A conformal image of the disc, of degree 5

The region is the image of |z| < 1 under f = z + 3z²/8 + z³/4 + 3z⁴/16 + z⁵/10. Bound the lowest eigenvalue λ of the continuum −∇² with a hard wall.

Bounds are rounded outwards (lower ones down, upper ones up). Gaps and percentages come from the printed bounds.

Here f′ = 1 + 3z/4 + 3z²/4 + 3z³/4 + z⁴/2. As (1 − z)f′ = 1 − z/4 − z⁴/4 − z⁵/2 has a positive real part, f is close-to-convex and so one-to-one (Kaplan). Pulled back to the disc, with z = r exp(iθ), the problem is −∇²ψ = λ|f′|²ψ. The area is π(1 + 9/32 + 3/16 + 9/64 + 1/20) ≤ 1.65938π, so with j = 2.4048255…, Faber–Krahn gives λ ≥ j²/1.65938 ≥ 3.485. The trial state 1 − r² gives λ ≤ 1/(1/6 + 3/128 + 3/320 + 3/640 + 1/840) ≤ 4.870. The torsion function solves −∇²w₁ = |f′|² term by term:

source | term of w₁ | ∫source×w₁/π
1 | (1 − r²)/4 | 65/384
9r²/16 | 9(1 − r⁴)/256 | 0.03317
9r⁴/16 | (1 − r⁶)/64 | 0.01705
9r⁶/16 | 9(1 − r⁸)/1024 | 0.01043
r⁸/4 | (1 − r¹⁰)/400 | 0.00314
3r/2 × cos θ | 3(r − r³)/16 × cos θ | 51/1280
9r³/8 × cos θ | 3(r − r⁵)/64 × cos θ | 0.01551
9r⁵/8 × cos θ | 3(r − r⁷)/128 × cos θ | 0.00954
3r⁷/4 × cos θ | 3(r − r⁹)/320 × cos θ | 0.00432
3r²/2 × cos 2θ | (r² − r⁴)/8 × cos 2θ | 33/2560
9r⁴/8 × cos 2θ | 9(r² − r⁶)/256 × cos 2θ | 0.00592
3r⁶/4 × cos 2θ | (r² − r⁸)/80 × cos 2θ | 0.00267
3r³/2 × cos 3θ | 3(r³ − r⁵)/32 × cos 3θ | 3/640
3r⁵/4 × cos 3θ | 3(r³ − r⁷)/160 × cos 3θ | 0.00157
r⁴ × cos 4θ | (r⁴ − r⁶)/20 × cos 4θ | 1/1200

The last column adds up to m₁ ≤ 0.33085. The disc with the same torsional rigidity πm₁ has a lower level (Kohler-Jobin), so λ ≥ j²/√(8m₁) ≥ 3.5547. Iterate −∇²wₙ₊₁ = |f′|²wₙ exactly, with mₙ = ∫|f′|²wₙ/π and m₀ = area/π. Then wₙ has the energy m₂ₙ₋₁/m₂ₙ, an upper bound, and the variance m₂ₙ₋₂/m₂ₙ − (m₂ₙ₋₁/m₂ₙ)². From below, Payne–Rayner's (∫ψ)² ≥ (4π/λ)∫ψ² gives λ²ⁿ⁺¹ ≥ 4/m₂ₙ, and Temple can use λ₂ ≥ 6.97, twice Faber–Krahn's bound (Krahn–Szegő).

n | m₂ₙ₋₁ | m₂ₙ | variance | Payne–Rayner | Temple | upper | Temple's gap/upper | time so far
1 | 0.330846 | 0.0886480 | 4.79 | 3.5601 | 2.252 | 3.7322 | 40% | 2 ms
2 | 0.0245372 | 0.00682847 | 0.070 | 3.5772 | 3.572 | 3.5934 | 0.60% | 10 ms
3 | 0.00190220 | 0.000529997 | 0.00251 | 3.5807 | 3.58833 | 3.58908 | 0.021% | 50 ms

The best mixtures of the first two, three and four iterates put λ in [3.5797, 3.5897], [3.588869, 3.588902] and [3.588897, 3.588899]. Against the last upper bound, Faber–Krahn is 2.9% too low, and Kohler-Jobin 0.95%.